Ising model on the square lattice, with J₁, J₃, J₄, J₅ and J₆

The infinite square lattice consists of the integer points (x, y), with metric R² = x² + y². Each site has a spin σ = ±1, and H = Σ J σᵢσⱼ, counting each pair once, with couplings labelled by symmetry class.

class | R² | example | pairs per site
1 | 1 | (0,0) to (1,0) | 2
3 | 4 | (0,0) to (2,0) | 2
4 | 5 | (0,0) to (2,1) | 4
5 | 8 | (0,0) to (2,2) | 2
6 | 9 | (0,0) to (3,0) | 2

Bound the ground-state energy per site, E₀, for (J₁, J₃, J₄, J₅, J₆) = (3, −1, −1, −1, −1), (6, −1, −1, 1, −1), (−6, −1, 1, 1, 1) and (3, 1, 1, 1, −1).

With spatial averages C = ⟨σᵢσⱼ⟩, the energy per site is E = 2J₁C₁ + 2J₃C₃ + 4J₄C₄ + 2J₅C₅ + 2J₆C₆. An inequality that holds in every state of a small cluster can be averaged over all the cluster's symmetry images. That makes it a linear constraint on these moments in any configuration, periodic or not. Below, a, b, c, … are the values on a cluster's sites, in order, and brackets give the classes of their pairs. Each step adds a constraint that the last optimum violates, and minimizes E again. The steps were picked from a wider search, with the final certificate known.

For (3, −1, −1, −1, −1), E = 6C₁ − 2C₃ − 4C₄ − 2C₅ − 2C₆. Term by term, E ≥ −16 at the moments (C₁, C₃, C₄, C₅, C₆) = (−1, 1, 1, 1, 1).
On the straight row a (0,0), b (1,0), c (3,0) [ab in class 1; bc in 3; ac in 6], ⟨(a+b−c)²⟩ = 3 + 2C₁ − 2C₃ − 2C₆ ≥ 1, as the sum is odd, so L₁ = 1 + C₁ − C₃ − C₆ ≥ 0. It was −2 at the last optimum; now linear programming gives E ≥ −12 at (−1, 1, 1, 1, −1).
On the triangle a (0,0), b (1,0), c (2,2) [ab in 1; bc in 4; ac in 5], (a+b−c)² ≥ 1 gives L₂ = 1 + C₁ − C₄ − C₅ ≥ 0. It was −2; now E ≥ −8 at (−1, 1, 1, −1, −1).
On (0,0), (2,0), (0,1) [ac in 1; ab in 3; bc in 4], (a−b+c)² ≥ 1 gives L₃ = 1 + C₁ − C₃ − C₄ ≥ 0. It was −2, but (−1, −1, 1, −1, 1) still reaches −8.
On (0,0), (1,0), (2,0) [ab, bc in 1; ac in 3], (a+b+c)² ≥ 1 gives L₄ = 1 + 2C₁ + C₃ ≥ 0. It was −2; now E ≥ −20/3 at (−1/3, −1/3, 1, −1/3, 1).
On (0,0), (2,0), (1,2) [ab in 3; ac, bc in 4], (a+b−c)² ≥ 1 gives L₅ = 1 + C₃ − 2C₄ ≥ 0. It was −4/3; now E ≥ −6 at (−1/2, 0, 1/2, 0, 1/2).
On a (0,0), b (1,0), c (0,1), d (2,1), e (2,2) [ab, ac, de in 1; bc, bd in a further class 2, with R² = 2; cd in 3; ad, be, ce in 4; ae in 5], ⟨(a+b+c−d−e)²⟩ = 5 + 6C₁ − 2C₃ − 6C₄ − 2C₅ ≥ 1, so L₆ = 2 + 3C₁ − C₃ − 3C₄ − C₅ ≥ 0. It was −1; now E ≥ −16/3 at (−1/3, −1/3, 1/3, 1/3, 1).
The certificate is E + 16/3 = (4/3)L₁ + L₂ + (1/3)L₄ + L₆ + (2/3)(1 − C₆), in which no term is negative. From above, a search of periodic cells suggests σ = +1 only where x − y ≡ 0 mod 3 (3-site cell). Per cell 4 of 6, 4 of 6, 4 of 12, 2 of 6 and 0 of 6 pairs are antiparallel, which matches the optimum, so E₀ = −16/3.
Relative to the ordering energy (a uniformly random configuration’s energy minus this one’s), 16/3, the gap went 200%, 125%, 50%, 50%, 25%, 13%, 0, and dropping one constraint reopens it to 50% (L₁), 8.3% (L₂), 13% (L₄) or 13% (L₆). For general couplings the multipliers are (2J₁ − 4J₃ + 8J₄ − 2J₅)/3 on L₁, 2J₄ − 3J₅ on L₂, (2J₁ + 2J₃ + 2J₄ + J₅)/3 on L₄, J₅ − 2J₄ on L₆ and (4J₃ + 2J₅ − 2J₁ − 8J₄ − 6J₆)/3 on (1 − C₆). Varying J₄ alone, the proof holds for −3/2 ≤ J₄ ≤ −3/4. Below −3/2 the structure is beaten by σ = +1 everywhere, with moments (1, 1, 1, 1, 1). Above −3/4 it is beaten by σ = −1 only where x + y ≡ 0 mod 2 (2-site √2×√2 cell), with moments (−1, 1, −1, 1, −1).

For (6, −1, −1, 1, −1), E = 12C₁ − 2C₃ − 4C₄ + 2C₅ − 2C₆. With L₁ to L₆, E ≥ −11 at (−1/2, 0, 1/2, −1, 1/2).
On (0,0), (3,0), (1,2) [ac in 4; bc in 5; ab in 6], (b+c−a)² ≥ 1 gives L₇ = 1 − C₄ + C₅ − C₆ ≥ 0. It was −1; now E ≥ −32/3 at (−2/3, 1/3, 0, −1, 0).
On (0,0), (2,0), (0,2) [ab, ac in 3; bc in 5], (b+c−a)² ≥ 1 gives L₈ = 1 − 2C₃ + C₅ ≥ 0. It was −2/3; now E ≥ −10 at (−3/5, 1/5, 1/5, −3/5, 1/5).
On a (0,−2), b (−1,0), c (0,0), d (1,0), e (2,0), f (0,1) [bc, cd, cf, de in 1; bf, df in 2; ac, bd, ce in 3; ab, ad, ef in 4; ae in 5; af, be in 6], ⟨(a−b−c+d+2e−f)²⟩ = 9 + 6C₁ − 8C₃ − 4C₄ + 4C₅ − 6C₆ ≥ 1, so L₉ = 4 + 3C₁ − 4C₃ − 2C₄ + 2C₅ − 3C₆ ≥ 0. It was −4/5; now E ≥ −86/9 at (−5/9, 1/9, 1/3, −7/9, −1/9).
On (−3,0), (0,0), (1,0) [bc in 1; ab in 6; ac in a further class 9, with R² = 16], (b+c−a)² ≥ 1 gives 1 + C₁ − C₆ − C₉ ≥ 0. On the centred square a (0,−2), b (−2,0), c (0,0), d (2,0), e (0,2) [ac, bc, cd, ce in 3; ab, ad, be, de in 5; ae, bd in 9], ⟨(a+b−c+d+e)²⟩ = 5 − 8C₃ + 8C₅ + 4C₉ ≥ 1, so 1 − 2C₃ + 2C₅ + C₉ ≥ 0. Adding these two cancels C₉ and leaves L₁₀ = 2 + C₁ − 2C₃ + 2C₅ − C₆ ≥ 0. It was −2/9; now E ≥ −28/3 at (−2/3, 1/3, 0, −1/3, 0).
The certificate is E + 28/3 = (10/3)L₄ + (10/9)L₆ + (4/9)L₈ + (1/3)L₉ + L₁₀. Take σ = −1 only where 3x + 2y ≡ 0, 1, 2 mod 6 (6-site cell). Per cell 10 of 12, 4 of 12, 12 of 24, 8 of 12 and 6 of 12 pairs are antiparallel, which matches the optimum, so E₀ = −28/3.
Relative to the ordering energy, 28/3, the gap went 18%, 14%, 7.1%, 2.4%, 0, and dropping one constraint reopens it to 44% (L₄), 1.3% (L₆) or 2.4% (L₁₀). Dropping just L₈ or L₉ costs nothing. The simpler choice of σ = −1 only where 2x + y ≡ 0, 1 mod 4 (4-site cell) has moments (−1/2, 0, 1/2, −1, −1/2), so the certificate's nonzero term is L₉ = 1, and it lies (1/3)·1 = 1/3 above the lower bound.

For (−6, −1, 1, 1, 1), E = −12C₁ − 2C₃ + 4C₄ + 2C₅ + 2C₆. With L₁ to L₁₀, E ≥ −20 at (1, 0, −1, −1, −1).
On the sites of L₁, (a−b+c)² ≥ 1 gives L₁₁ = 1 − C₁ − C₃ + C₆ ≥ 0. It was −1; now E ≥ −18 at (1, 0, −1, −1, 0).
On the sites of L₃, (b+c−a)² ≥ 1 gives L₁₂ = 1 − C₁ − C₃ + C₄ ≥ 0. It was −1, but (1, −1, −1, −1, −1) still reaches −18.
On the sites of L₄, (a−b+c)² ≥ 1 gives L₁₃ = 1 − 2C₁ + C₃ ≥ 0. It was −2; now E ≥ −34/3 at (1/3, −1/3, −1, −1, −1).
On the sites of L₇, (a+b+c)² ≥ 1 gives L₁₄ = 1 + C₄ + C₅ + C₆ ≥ 0. It was −2; now E ≥ −10 at (3/5, 1/5, −1/5, −3/5, −1/5).
On the sites of L₉, ⟨(a+b−c−d+2e+f)²⟩ = 9 − 6C₁ − 8C₃ + 4C₄ + 4C₅ + 6C₆ ≥ 1, so L₁₅ = 4 − 3C₁ − 4C₃ + 2C₄ + 2C₅ + 3C₆ ≥ 0. It was −4/5; now E ≥ −86/9 at (5/9, 1/9, −1/3, −7/9, 1/9).
On (−3,0), (0,0), (1,0) [bc in 1; ab in 6; ac in 9], (a+b−c)² ≥ 1 gives 1 − C₁ + C₆ − C₉ ≥ 0. On the centred square a (0,−2), b (−2,0), c (0,0), d (2,0), e (0,2) [ac, bc, cd, ce in 3; ab, ad, be, de in 5; ae, bd in 9], ⟨(a+b−c+d+e)²⟩ = 5 − 8C₃ + 8C₅ + 4C₉ ≥ 1, so 1 − 2C₃ + 2C₅ + C₉ ≥ 0. Adding these two cancels C₉ and leaves L₁₆ = 2 − C₁ − 2C₃ + 2C₅ + C₆ ≥ 0. It was −2/9; now E ≥ −104/11 at (6/11, 1/11, −4/11, −7/11, 0).
On the sites of L₆, ⟨(b+c+e−a−d)²⟩ = 5 − 6C₁ − 2C₃ + 6C₄ − 2C₅ ≥ 1, so L₁₇ = 2 − 3C₁ − C₃ + 3C₄ − C₅ ≥ 0. It was −2/11; now E ≥ −28/3 at (2/3, 1/3, 0, −1/3, 0).
The certificate is E + 28/3 = (4/9)L₈ + (10/3)L₁₃ + (1/3)L₁₅ + L₁₆ + (10/9)L₁₇. Take σ = −1 only where y ≡ 0, 1, 2 mod 6 (6-site cell). Per cell 2 of 12, 4 of 12, 12 of 24, 8 of 12 and 6 of 12 pairs are antiparallel, which matches the optimum, so E₀ = −28/3.
Relative to the ordering energy, 28/3, the gap went 114%, 93%, 93%, 21%, 7.1%, 2.4%, 1.3%, 0, and dropping one constraint reopens it to 44% (L₁₃), 2.4% (L₁₆) or 1.3% (L₁₇). Dropping just L₈ or L₁₅ costs nothing. As C₁ = 2/3 − (5/9)L₈ − (2/3)L₁₃ − (1/6)L₁₅ + (1/2)L₁₆ + (1/9)L₁₇, any configuration within ε of E₀ has 2/3 − (5/4)ε ≤ C₁ ≤ 2/3 + (1/2)ε.

For (3, 1, 1, 1, −1), E = 6C₁ + 2C₃ + 4C₄ + 2C₅ − 2C₆. With L₁ to L₁₇, E ≥ −52/5 at (−1/5, −3/5, −1, −1, 1).
On the sites of L₂, (a+b+c)² ≥ 1 gives L₁₈ = 1 + C₁ + C₄ + C₅ ≥ 0. It was −6/5; now E ≥ −8 at (−1/3, −1/3, −1, 1/3, 1).
On the sites of L₇, (a−b+c)² ≥ 1 gives L₁₉ = 1 + C₄ − C₅ − C₆ ≥ 0. It was −4/3; now E ≥ −7 at (0, −1, −1/2, −1/2, 1).
On the sites of L₅, (a+b+c)² ≥ 1 gives L₂₀ = 1 + C₃ + 2C₄ ≥ 0. It was −1; now E ≥ −20/3 at (−1/3, −1/3, −1/3, −1/3, 1).
On a (0,−1), b (2,−1), c (0,0), d (1,0), e (2,0), f (0,1), g (2,1), k (0,2), l (2,2), add these lines, whose means follow the arrows:
  2(fk + gl) + ac + be + cd + cf + de + eg → 10C₁
  ab + ce + fg → 3C₃
  2(cg + dk + dl + ef) → 8C₄
  2(cl + ek) + ag + bf → 6C₅
  −2(ak + bl) → −4C₆
  df + dg − (ad + bd) → 0, in class 2
Over 2⁹ states the least sum is −9, so L₂₁ = 9 + 10C₁ + 3C₃ + 8C₄ + 6C₅ − 4C₆ ≥ 0. It was −4; now E ≥ −16/3 at (−2/3, 1/3, −2/3, 1/3, 0).
On the sites of L₂₁, add:
  3(cf + eg) + 2(fk + gl) + ac + be + cd + de → 14C₁
  3(ce + fg) + 2(ck + el + kl) + ab + af + bg → 15C₃
  3(cg + ef) + 2(dk + dl + fl + gk) + ae + bc → 16C₄
  2(cl + ek) + ag + bf → 6C₅
  df + dg − (ad + bd) → 0, in class 2
Over 2⁹ states the least sum is −9, so L₂₂ = 9 + 14C₁ + 15C₃ + 16C₄ + 6C₅ ≥ 0. It was −4; now E ≥ −14/3 at (−7/12, 1/6, −1/12, −1/3, 1/4).
The certificate is E + 14/3 = (4/3)L₁ + (1/3)L₄ + (1/6)L₂₁ + (1/6)L₂₂. Take σ = −1 only where 4x − y ≡ 0, 1, 3, 5, 8, 10 mod 12 (12-site cell). Per cell 18 of 24, 12 of 24, 24 of 48, 16 of 24 and 6 of 24 pairs are antiparallel, and the moments are (−1/2, 0, 0, −1/3, 1/2), so E₀ = −14/3.
Relative to the ordering energy, 14/3, the gap went 123%, 71%, 50%, 43%, 14%, 0, and dropping one constraint reopens it to 14% (L₁), 1.9% (L₄), 1.3% (L₂₁) or 14% (L₂₂). The simpler choice of σ = −1 only where x + y ≡ 0 mod 2 (2-site √2×√2 cell) has moments (−1, 1, −1, 1, −1), so the certificate's nonzero term is L₂₁ = 4, and it lies (1/6)·4 = 2/3 above the lower bound.

The searches whose results were kept took 0.3 s, with candidate clusters and inequalities already listed.